Bounding an observable with 2-RDM conditions: 10 electrons in 7 orbitals of methyl nitrite with its O2–N–O4 angle at 140°

Methyl nitrite (CH₃NO₂, SMILES CON=O, with its heavy atoms numbered from the left), with its O2–N–O4 angle set to 140°. Bond lengths in Å: O2–N 1.33; N–O4 1.20. We keep 10 electrons in 7 localized RHF/6-31G orbitals, and freeze the other 22. Filled in the mean field: 1 = σ(O2–N), 2 = s(O4), 3 = p(O2), 4 = π(N–O4), 5 = sp(N). Empty: 6 = π*(N–O4), 7 = σ*(O2–N).

H = Σ h_pq E_pq + ½ Σ (pq|rs)(E_pq E_rs − δ_qr E_ps), where E_pq = a_p†a_q + b_p†b_q, and a and b annihilate up and down electrons. Our bounds are for this finite model, defined by these rounded integrals, with h_pq = h_qp, (pq|rs) = (qp|rs) = (rs|pq) and all others zero. Repulsion integrals under 12 were replaced by their mean field. All energies are in millihartree.
h11 = −5322, h22 = −4546, h33 = −4175, h44 = −4456, h55 = −4654, h66 = −4391, h77 = −4362, h12 = 36, h15 = −249, h17 = 228, h25 = 1, h27 = −16, h34 = −157, h36 = −157, h46 = −208, h57 = 85
(11|11) = 795, (11|22) = 265, (11|33) = 603, (11|44) = 371, (11|55) = 512, (11|66) = 491, (11|77) = 732, (22|22) = 867, (22|33) = 213, (22|44) = 597, (22|55) = 308, (22|66) = 483, (22|77) = 302, (33|33) = 724, (33|44) = 273, (33|55) = 351, (33|66) = 367, (33|77) = 580, (44|44) = 590, (44|55) = 441, (44|66) = 542, (44|77) = 399, (55|55) = 831, (55|66) = 562, (55|77) = 545, (66|66) = 593, (66|77) = 517, (77|77) = 727
(13|13) = 44, (15|15) = 23, (16|16) = 22, (17|17) = 206, (24|24) = 80, (26|26) = 53, (27|27) = 12, (36|36) = 58, (37|37) = 26, (45|45) = 26, (46|46) = 172, (56|56) = 58, (57|57) = 36, (67|67) = 28
(11|15) = 26, (11|17) = 22, (11|27) = 27, (11|34) = 29, (11|36) = −32, (11|46) = 120, (11|57) = −49, (22|17) = −53, (22|27) = −40, (22|34) = −39, (22|36) = 65, (22|46) = −202, (22|57) = 22, (33|17) = 149, (33|27) = 22, (33|36) = −119, (33|46) = 69, (33|57) = −40, (44|17) = −88, (44|27) = −14, (44|36) = 70, (44|46) = −76, (44|57) = 17, (55|15) = 26, (55|17) = −134, (55|34) = 42, (55|36) = 62, (55|46) = 149, (66|15) = 15, (66|17) = −104, (66|34) = 17, (66|36) = 59, (66|46) = 40, (77|15) = 18, (77|27) = 21, (77|34) = 25, (77|36) = −26, (77|46) = 114, (77|57) = −34
(12|17) = 13, (13|37) = 25, (13|56) = 15, (13|67) = −22, (14|16) = 14, (14|56) = 12, (14|67) = −15, (15|17) = −14, (15|46) = 13, (15|57) = −24, (16|45) = 12, (16|47) = −13, (16|56) = 18, (16|67) = −20, (17|34) = −20, (17|36) = −83, (17|46) = −39, (17|57) = −12, (23|24) = −14, (24|26) = −64, (27|46) = 18, (34|46) = 40, (35|56) = 16, (45|56) = 38, (46|57) = −12, (47|67) = 14, (56|67) = −17

We want two-sided bounds on A = d4, the probability that π(N–O4) is doubly occupied, in the lowest singlet. Which conditions matter for it? The variational 2-RDM (two-electron reduced density matrix) lower bound, or bootstrap, is a semidefinite program. Its unknowns are the one- and two-body moments (expectation values), and it minimizes ⟨H⟩ under conditions that the true state meets. The moments that it finds, the minimizer, need not be those of any state. They can be taken real, and averaged over spin rotations and the changes of orbitals' signs that leave H unchanged. We start with the sum rules ⟨N⟩ = 10, ⟨E_pq N⟩ = 10⟨E_pq⟩ and ⟨S²⟩ = 0, and with ⟨O†O⟩ ≥ 0 for every O that removes two electrons (the P condition), adds two (Q) or moves one (G). To bound A, we minimize ⟨A⟩ or ⟨−A⟩ instead, with the ceiling ⟨H⟩ ≤ −27188.80, which is just above the energy of the trial state. At each step we try further conditions, going on to larger ones, up to a limit, if none gains much. We shortlist them by their results, and from that list keep the cheapest that narrows the range at least half as much as the best. Tables also give the gain in the energy bound.

For orbital 1, say, α1 = a1†a1, β1 = b1†b1, α1′ = 1 − α1, n1 = E11, m1 = 2 − n1, S1 is its spin, and z1, s1 and d1 project on zero, single and double occupation. A configuration lists the number of electrons in each orbital. We compare with a trial state, here the lowest singlet eigenvector, at −27188.806. Its main configurations, with their weights rounded down, are 2222200 93.3%, 2220220 3.5%, 1212211 0.81%, 0222202 0.76%, 2212210 0.24%, 2222020 0.24%. Numbers are computed in floating point unless they are called proved. Proved bounds are rounded outwards. Unproved energies and gains can be off by 1 in their last digit, as we round them so that they add up. Working uses the printed numbers, an expectation value given without working uses the unrounded moments, and a 0 may be a small number rounded.

The trial state has ⟨A⟩ = 0.9587. Adding λA to H, made Hermitian, would change its energy by λ⟨A⟩ − ½χλ² to second order, with χ = 0.112 per hartree. So actual states with a small extra energy g can shift ⟨A⟩ by about √(2χg). P, Q and G bound the energy by −27192.527, which is g = 3.727 below the ceiling, and that suggests a range of ±0.0289. Diagonalizing H + λA for all λ shows that actual singlet states within that g shift it by −0.0346 and +0.0235 at most.

Step 1. The range is 0.9231 to 0.9815, a width of 0.0584. We always look at the end that is further from the trial state's value. Here that is the lower end, the minimizer of ⟨A⟩. We show a few of the moments, rounded, in units of 10⁻⁴. We mostly pick ones that differ a lot from the trial state's, or that A or a test below depends on.
moment | meaning | trial state | minimizer
d4 | π(N–O4) doubly occupied | 9587 | 9231
m4 | holes in π(N–O4) | 771 | 1381
n6 | electrons in π*(N–O4) | 1002 | 1630
m4n6 | holes in π(N–O4) times electrons in π*(N–O4) | 1500 | 2654
E64 | an electron from π(N–O4) to π*(N–O4) | 572 | 1039
E64² | a pair from π(N–O4) to π*(N–O4) | −3667 | −4704
E64m4 | an electron from π(N–O4) to π*(N–O4), times holes in π(N–O4) | −133 | −348
Against the trial state, the minimizer changes the terms of H that move no electrons by +31.33. Among the others, it saves most on moving a pair from π(N–O4) to π*(N–O4) (−17.83).

In the first two steps we search separately for broken equations ⟨[H, E_pq]⟩ = 0, and may reserve a numbered test for one of them, even if other kinds of test promise more. To find the other numbered tests, we scan thousands of simple inequalities at the minimizer, and pick a few that it breaks, favouring short ones with a large estimated gain. For contrast, we sometimes add one that it meets.

(1) An eigenstate's energy doesn't change to first order when π*(N–O4) is rotated into π(N–O4), so ⟨[H, E46]⟩ = 0. We write out the commutator's largest terms, with the moments as plain numbers, and add the others last.
⟨[H, E46]⟩ = ⟨−718 E64 − 116 E64² + 58 m4n6 − 76 m4 + 296 E64m4 + 152 z4 + 293 E64n6 + …⟩ = −718(0.1039) − 116(−0.4704) + 58(0.2654) − 76(0.1381) + 296(−0.0348) + 152(0.0612) + 293(−0.0305) + (−0.28) ≈ −25.35, which is impossible.

Erdahl's T1 condition is ⟨O†O + OO†⟩ ≥ 0 for any sum O of products of three annihilators. The three-body terms cancel. T2 is like T1, but for products of a creator followed by two annihilators. Braces limit O to some orbitals. Three sets in braces give the orbitals for each of O's three factors. Doublet or quartet limits O to that spin. We can ask that a few orbitals have a positive reduced density matrix, with only the electron numbers and spins that the other orbitals can complete. Its higher moments are new unknowns, shared with any other condition on those orbitals. A triangle inequality says that the probabilities of an occupation pattern on three spin orbitals and of its opposite have a nonnegative sum. The Brillouin conditions are ⟨[H, E_pq]⟩ = 0, which holds in any eigenstate. The stability condition is ⟨[O†, [H, O]]⟩ ≥ 0 for every combination O of the E_pq, which keeps N and S and so can't lower the energy.
A condition's cost is its number of Lagrange multipliers: one for an equation or inequality, and r(r + 1)/2 for each spin block with r rows, which makes 3724 for P, Q and G.
To search for good orbitals for a type of condition, we estimate the gains of many choices for the end that we look at, solve with up to three of the most promising, and list the best for that end. Other candidates may just take the orbitals of a numbered test. In all we solve with 26 conditions, and list 10. From a long list like this one we also drop some at random, but never the best of all for that end.
condition | cost | energy gain | least ⟨A⟩ | greatest ⟨A⟩ | width
(1) alone | 1 | 0.000 | 0.9248 | 0.9813 | 0.0565
Brillouin conditions | 21 | 0.000 | 0.9248 | 0.9813 | 0.0565
quartet T2 on {1,5,7} | 45 | 0.120 | 0.9237 | 0.9811 | 0.0574
quartet T2 on {4,6,7}†{1,4,7}{4,5,7} | 171 | 0.414 | 0.9252 | 0.9805 | 0.0553
density matrix of {1,4,6,7} | 507 | 1.368 | 0.9316 | 0.9778 | 0.0462
all triangle inequalities | 728 | 0.005 | 0.9232 | 0.9815 | 0.0583
T1 on {1,3,5,6,7} | 875 | 0.172 | 0.9241 | 0.9811 | 0.0570
stability condition | 1225 | 0.000 | 0.9231 | 0.9815 | 0.0584
quartet T2 on {1,3,5,6,7}†{1,5,6,7}{4,5,6,7} | 1275 | 1.161 | 0.9301 | 0.9784 | 0.0483
T2 on {4,5,6,7}†{1,7}{1,4,5,7} | 1386 | 0.848 | 0.9284 | 0.9796 | 0.0512
The Brillouin conditions close 0% of the energy gap, and 3% of the range. We keep the density matrix of {1,4,6,7}.

Step 2. We look at the lower end, the minimizer of ⟨A⟩.
moment | meaning | trial state | minimizer
d4 | π(N–O4) doubly occupied | 9587 | 9316
m4 | holes in π(N–O4) | 771 | 1236
n6 | electrons in π*(N–O4) | 1002 | 1492
m1n7 | holes in σ(O2–N) times electrons in σ*(O2–N) | 441 | 484
E64² | a pair from π(N–O4) to π*(N–O4) | −3667 | −4488

(2) This tests the amplitude for moving a pair from π(N–O4) to sp(N) with the T2 operators u = b4†a1a7, v = b4†a5a7 and w = b5†a4a7, writing (u,v) for ⟨u†v + vu†⟩.
(u,u) = ⟨α1β4′α7 + α1′β4α7′⟩ = ⟨½ m1 − ¼ m1m4 − ¼ m1n7 + ¼ m4n7 + ⅓ S1·S4 + ⅓ S1·S7 + ⅓ S4·S7⟩ = ½(295) − ¼(43) − ¼(484) + ¼(58) + ⅓(−14) + ⅓(−66) + ⅓(1) ≈ 3.9
(v,v) = ⟨β4′α5α7 + β4α5′α7′⟩ = ⟨½ m5 − ¼ m4m5 + ¼ m4n7 − ¼ m5n7 + ⅓ S4·S5 + ⅓ S4·S7 + ⅓ S5·S7⟩ = ½(88) − ¼(14) + ¼(58) − ¼(110) + ⅓(−5) + ⅓(1) + ⅓(−4) ≈ 24.8
(w,w) = ⟨α4β5′α7 + α4′β5α7′⟩ = ⟨½ m4 − ¼ m4m5 − ¼ m4n7 + ¼ m5n7 + ⅓ S4·S5 + ⅓ S4·S7 + ⅓ S5·S7⟩ = ½(1236) − ¼(14) − ¼(58) + ¼(110) + ⅓(−5) + ⅓(1) + ⅓(−4) ≈ 625
(u,v) = ⟨−a5†a1 + a5†a1β4′ + a5†a1α7⟩ = ⟨−½ E51 + ⅓ E51m4 + ⅙ E51n7 − ⅙ E54E41 − ⅙ E71E57⟩ = −½(70) + ⅓(3) + ⅙(106) − ⅙(−5) − ⅙(−71) ≈ −3.7
(u,w) = ⟨−a1†b5†b4a4⟩ = ⟨−½ E14E54⟩ = −½(74) = −37
(v,w) = ⟨−a5†b5†b4a4⟩ = ⟨−½ E54²⟩ = −½(192) = −96
For O = 7u + 4v + w, (O,O) = 49(3.9) + 16(24.8) + 625 + 56(−3.7) + 14(−37) + 8(−96) ≈ −280, which is impossible. The trial state gives 294.

T2′ extends T2 by letting each of its two squares add its own single annihilators, on any of the same orbitals, to O.
We solve with 15 conditions, and list 7.
condition | cost | energy gain | least ⟨A⟩ | greatest ⟨A⟩ | width
Brillouin conditions | 21 | 0.004 | 0.9328 | 0.9775 | 0.0447
quartet T2 on {1,5,7} | 45 | 0.141 | 0.9324 | 0.9772 | 0.0448
T2 on {4,5}†{7}{1,4,5} | 99 | 0.054 | 0.9318 | 0.9776 | 0.0458
density matrix of {1,4,5,7} | 507 | 0.642 | 0.9364 | 0.9757 | 0.0393
T2′ on {1,5,7}†{1,5}{1,5,7} | 510 | 0.173 | 0.9326 | 0.9771 | 0.0445
T2 on {1,4,5}†{1,5}{5,6,7} | 681 | 0.167 | 0.9326 | 0.9772 | 0.0446
T1 on {1,3,5,6,7} | 875 | 0.032 | 0.9318 | 0.9776 | 0.0458
We keep the density matrix of {1,4,5,7}.

Step 3. We look at the lower end, the minimizer of ⟨A⟩. The unit is now 10⁻⁵.
moment | meaning | trial state | minimizer
d4 | π(N–O4) doubly occupied | 95867 | 93642
m4 | holes in π(N–O4) | 7709 | 11556
n6 | electrons in π*(N–O4) | 10021 | 14058
S2·S7 | spin correlation of s(O4) and σ*(O2–N) | −24 | −44
E64² | a pair from π(N–O4) to π*(N–O4) | −36674 | −43678

(3) An odd number of electrons in σ*(O2–N) leaves a net spin. With Y = n7 − 1 and T = 2 S2 + S7, Y + 2Tz is odd, so its square is at least 1, and averaging over rotations gives 3Y² + 4T² ≥ 3.
⟨Y²⟩ = ⟨1 − n7 + 2 d7⟩ = 100000 − 3296 + 2(1100) = 98904
⟨T²⟩ = ⟨3 s2 + ¾ s7 + 4 S2·S7⟩ = 3(52) + ¾(1095) + 4(−44) ≈ 801
⟨3Y² + 4T² − 3⟩ = 3(98904) + 4(801) − 300000 = −84, which is impossible. The trial state gives 17.3.

We solve with 23 conditions, and list 10.
condition | cost | energy gain | least ⟨A⟩ | greatest ⟨A⟩ | width
(3) alone | 1 | 0.000 | 0.9364 | 0.9757 | 0.0393
density matrix of {2,7} | 15 | 0.001 | 0.9364 | 0.9757 | 0.0393
Brillouin conditions | 21 | 0.007 | 0.9374 | 0.9754 | 0.0380
quartet T2 on {3,4,5,6} | 300 | 0.111 | 0.9371 | 0.9751 | 0.0380
density matrices of {1,2,7}, {2,4,7}, {2,5,7} and {3,4,6} | 364 | 0.142 | 0.9377 | 0.9752 | 0.0375
density matrix of {3,4,6,7} | 507 | 0.279 | 0.9386 | 0.9745 | 0.0359
quartet T2 on {1,3,4,5,6}†{1,4,5,6,7}{3,4,5,6,7} | 2850 | 0.546 | 0.9405 | 0.9730 | 0.0325
T2′ on {3,4,5,6} | 2928 | 0.111 | 0.9371 | 0.9751 | 0.0380
all of T1 | 6958 | 0.233 | 0.9381 | 0.9746 | 0.0365
T2 on {3,4,5,6,7}†{1,3,5,7}{1,3,6,7} | 7945 | 0.427 | 0.9394 | 0.9735 | 0.0341
We keep the density matrix of {3,4,6,7}.

Step 4. We look at the lower end, the minimizer of ⟨A⟩.
moment | meaning | trial state | minimizer
d4 | π(N–O4) doubly occupied | 95867 | 93857
m4 | holes in π(N–O4) | 7709 | 11202
n6 | electrons in π*(N–O4) | 10021 | 13650
E64 | an electron from π(N–O4) to π*(N–O4) | 5721 | 8453
E64² | a pair from π(N–O4) to π*(N–O4) | −36674 | −43151

(4) The spin of σ(O2–N) can couple to s(O4) only while that holds one electron, and S1·S2 is −¾ in a singlet and ¼ in a triplet. So S1·S2 ≤ ¼ s2.
⟨¼ s2 − S1·S2⟩ = ¼(43) − 5 = 5.75, so it holds. The trial state gives 9.4.

We solve with 21 conditions, and list 10.
condition | cost | energy gain | least ⟨A⟩ | greatest ⟨A⟩ | width
density matrix of {1,2} | 15 | 0.000 | 0.9386 | 0.9745 | 0.0359
Brillouin conditions | 21 | 0.007 | 0.9394 | 0.9742 | 0.0348
T1 on {1,2,3,4} | 220 | 0.000 | 0.9386 | 0.9745 | 0.0359
density matrix of {2,4,6,7} | 507 | 0.091 | 0.9394 | 0.9741 | 0.0347
T2′ on {1,2,7} | 606 | 0.004 | 0.9386 | 0.9744 | 0.0358
doublet T2 on {1,3,5,7}†{5,7}{3,4,5,6} | 1830 | 0.011 | 0.9386 | 0.9743 | 0.0357
T1 on {1,3,4,5,6,7} | 2695 | 0.117 | 0.9394 | 0.9738 | 0.0344
all of T1 | 6958 | 0.189 | 0.9400 | 0.9734 | 0.0334
doublet T2 on {1,3,4,5,6,7}†{3,6,7}{1,3,4,5,6,7} | 13203 | 0.335 | 0.9412 | 0.9726 | 0.0314
T2′ on {1,3,4,5,6}†{1,3,4,5}{1,4,6,7} | 13773 | 0.228 | 0.9402 | 0.9732 | 0.0330
We keep all of T1.

In one more step we solve with 13 conditions, but the one that we would keep narrows the range by only 3%. We stop without it.

For comparison, we add whole conditions to P, Q and G in place of ours.
condition | cost | energy gap | width | width with the Brillouin conditions too
all of T1 | 6958 | 2.845 | 0.0507 | 0.0490
all of T2′ | 74781 | 0.175 | 0.0127 | 0.0124

For the conditions that we kept, the Lagrange multipliers write A and −A as constants plus terms with nonnegative expectation values (sum-of-squares certificates, too long to print). Rounding them and the trial state, checking in exact arithmetic and rounding the result outwards proves 0.9399 ≤ ⟨A⟩ ≤ 0.9735.